Order of two Bloch levels at k = (1/2, 0, 0) in a monoclinic lattice with space group P2₁/m

A particle in the infinite continuum has H = −∇² + V, with

V = −0.4 C₁ − 0.3 C₂ − 0.4 C₃
C₁ = cos z
C₂ = cos(x − z)
C₃ = sin(x − z) sin y

The coordinates are the phases bᵢ·r of the cell's reciprocal basis, so ∇² = ∂x² + 0.5∂x∂z + 1.25∂y² + 1.5∂z², with energies in units of ħ²b₁²/2m. Reciprocal vectors G = (h, j, l) have integer entries, and |G|² = h² + 0.5hl + 1.25j² + 1.5l².

At Bloch vector k = (1/2, 0, 0), sector A is even under (x, y, z) → (x, −y + π, z), and odd under (−x, −y, −z). Sector B is even under (−x, y + π, −z) and (x, −y + π, z). Bound their lowest levels, E_A and E_B, and Δ = E_B − E_A.

Bounds are rounded outwards (lower ones down, upper ones up). Percentages, and bounds on Δ for this V, come from the printed numbers.

Term by term V ≥ −(0.4×1 + 0.3×1 + 0.4×1) = −1.1, and subdividing the cell proves V ≥ v = −0.901.

Sector A has symmetrized waves of kinetic energy 0.25, 1.5, 1.5, …, of which eleven are needed.

function | kinetic energy t | mean square
f₁ = sin(x/2) | 0.25 | 1/2
f₂ = sin(x/2 − z) | 1.5 | 1/2
f₃ = sin(x/2 + z) | 2 | 1/2
f₄ = sin(3x/2) | 2.25 | 1/2
f₅ = cos(x/2 − z) sin y | 2.75 | 1/4
f₆ = sin(3x/2 − z) | 3 | 1/2
f₇ = cos(3x/2) sin y | 3.5 | 1/4
f₈ = cos(3x/2 − z) sin y | 4.25 | 1/4
f₉ = sin(x/2 − 2z) | 5.75 | 1/2
f₁₀ = sin(x/2 + 2z) | 6.75 | 1/2
f₁₁ = cos(x/2 − 2z) sin y | 7 | 1/4

C₁f₁ = (1/2) f₂ + (1/2) f₃
C₂f₁ = −(1/2) f₂ + (1/2) f₆
C₃f₁ = (1/2) f₅ − (1/2) f₈
Vf₁ = −0.05 f₂ − 0.2 f₃ − 0.2 f₅ − 0.15 f₆ + 0.2 f₈
C₁f₃ = (1/2) f₁ + (1/2) f₁₀
C₂f₃ = (1/2) f₄ − (1/2) f₉
C₃f₃ = −(1/2) f₇ + (1/2) f₁₁
Vf₃ = −0.2 f₁ − 0.15 f₄ + 0.2 f₇ + 0.15 f₉ − 0.2 f₁₀ − 0.2 f₁₁

So f₁ has energy θ = 0.25, and squared couplings (after normalization) w₂ = 0.05² = 0.0025, w₃ = 0.2² = 0.04, w₅ = 0.2²/2 = 0.02, w₆ = 0.15² = 0.0225 and w₈ = 0.2²/2 = 0.02. Orthogonal to f₁ and f₃, H ≥ t + v ≥ 1.5 − 0.901 = 0.599. So E = 0.191 is a lower bound if the Schur complement of H − E on f₁ and f₃ is nonnegative. Each other function lowers that by at most the product of its couplings over t + v − E, which leaves 1/2 × [[a, b], [b, c]], with
a = 0.059 − 0.0025/0.408 − 0.02/1.658 − 0.0225/1.908 − 0.02/3.158 ≥ 0.02268
c = 1.809 − 0.0225/1.158 − 0.02/2.408 − 0.0225/4.658 − 0.04/5.658 − 0.02/5.908 ≥ 1.76597
b = −0.2
As a > 0 and ac ≥ b², E_A ≥ 0.191. From above, f₁ + u f₃ has energy (0.25 − 0.4 u + 2 u²)/(1 + u²), and u = 0.11 gives E_A ≤ 0.2275.

Sector B starts at t = 0.25, 1.5, 1.5, …, of which ten are needed.

function | t | mean square
g₁ = cos(x/2) | 0.25 | 1/2
g₂ = sin(x/2) sin y | 1.5 | 1/4
g₃ = cos(x/2 − z) | 1.5 | 1/2
g₄ = cos(x/2 + z) | 2 | 1/2
g₅ = sin(x/2 − z) sin y | 2.75 | 1/4
g₆ = cos(3x/2 − z) | 3 | 1/2
g₇ = sin(3x/2 − z) sin y | 4.25 | 1/4
g₈ = cos(x/2 − 2z) | 5.75 | 1/2
g₉ = cos(3x/2 − 2z) | 6.75 | 1/2
g₁₀ = sin(3x/2 − 2z) sin y | 8 | 1/4

C₁g₁ = (1/2) g₃ + (1/2) g₄
C₂g₁ = (1/2) g₃ + (1/2) g₆
C₃g₁ = (1/2) g₅ + (1/2) g₇
Vg₁ = −0.35 g₃ − 0.2 g₄ − 0.2 g₅ − 0.15 g₆ − 0.2 g₇
C₁g₃ = (1/2) g₁ + (1/2) g₈
C₂g₃ = (1/2) g₁ + (1/2) g₉
C₃g₃ = (1/2) g₂ + (1/2) g₁₀
Vg₃ = −0.35 g₁ − 0.2 g₂ − 0.2 g₈ − 0.15 g₉ − 0.2 g₁₀

Here θ = 0.25, and w₃ = 0.35² = 0.1225, w₄ = 0.2² = 0.04, w₅ = 0.2²/2 = 0.02, w₆ = 0.15² = 0.0225 and w₇ = 0.2²/2 = 0.02. Keeping g₁ and g₃, with E = 0.091 below 1.5 − 0.901:
a = 0.159 − 0.04/1.008 − 0.02/1.758 − 0.0225/2.008 − 0.02/3.258 ≥ 0.0905
c = 1.409 − 0.02/0.508 − 0.04/4.758 − 0.0225/5.758 − 0.02/7.008 ≥ 1.3544
b = −0.35
As a > 0 and ac ≥ b², E_B ≥ 0.091. From above, g₁ + u g₃ has energy (0.25 − 0.7 u + 1.5 u²)/(1 + u²), and u = 0.26 gives E_B ≤ 0.159.

So far −0.1365 ≤ Δ ≤ −0.032, which already puts B lower. Now let P project on a sector's n functions of least kinetic energy, listed above or not. Ritz's upper bound ignores the rest. Schur's lower bound keeps the couplings to them, but lowers V to −0.901 among them. Aronszajn's lowers W = V + 0.901 ≥ 0 to WP(PWP)⁻¹PW, and also bounds the second level, which Temple's inequality needs.

sector | n | Ritz (upper) | Schur | Aronszajn | Temple | (upper − best lower)/splitting | time
A | 1 | 0.250 | 0.171 | 0.177 | −0.051 | 84% | 4 ms
A | 3 | 0.248 | 0.173 | 0.180 | 0.135 | 79% | 4 ms
A | 7 | 0.2086 | 0.2021 | 0.2022 | 0.1887 | 7.4% | 5 ms
A | 17 | 0.20378 | 0.20340 | 0.20341 | 0.20174 | 0.43% | 5 ms
A | 38 | 0.2034586 | 0.2034538 | 0.2034538 | 0.2034087 | 0.0055% | 7 ms
A | 84 | 0.20345418 | 0.20345416 | 0.20345416 | 0.20345408 | 2.3×10⁻⁵% | 16 ms
B | 1 | 0.25 | −0.02 | 0.03 | −0.40 | 254% | 4 ms
B | 3 | 0.158 | 0.092 | 0.097 | 0.057 | 70% | 4 ms
B | 7 | 0.1233 | 0.1154 | 0.1157 | 0.1000 | 8.8% | 4 ms
B | 17 | 0.11761 | 0.11677 | 0.11679 | 0.11333 | 0.95% | 5 ms
B | 38 | 0.1168823 | 0.1168764 | 0.1168765 | 0.1168246 | 0.0067% | 8 ms
B | 84 | 0.11687687 | 0.11687682 | 0.11687682 | 0.11687633 | 5.8×10⁻⁵% | 17 ms

Hence −0.08657736 ≤ Δ ≤ −0.08657729, and B is lower. Among all the levels at this k (uncertified), E_A is band 2 and E_B is band 1.

First-order perturbation theory gives Δ = 0, missing the splitting. Second order gives 0.25 − 0.0025/1.25 − 0.04/1.75 − 0.02/2.5 − 0.0225/2.75 − 0.02/4 ≈ 0.203961 for A, which is provably too high, by about 0.59% of |Δ|. For B it gives 0.25 − 0.1225/1.25 − 0.04/1.75 − 0.02/2.5 − 0.0225/2.75 − 0.02/4 ≈ 0.107961, which is provably too low, by about 10% of |Δ|.

With λV in place of V, the two unrounded second-order sums predict Δ ≈ −0.096 λ².

λ | predicted | certified Δ
−1 | −0.0960 | [−0.0866, −0.0865]
0.25 | −0.00600 | [−0.00596, −0.00595]
0.5 | −0.0240 | [−0.0234, −0.0233]
1 | −0.0960 | [−0.0866, −0.0865]
2 | −0.384 | [−0.272, −0.271]
4 | −1.54 | [−0.556, −0.555]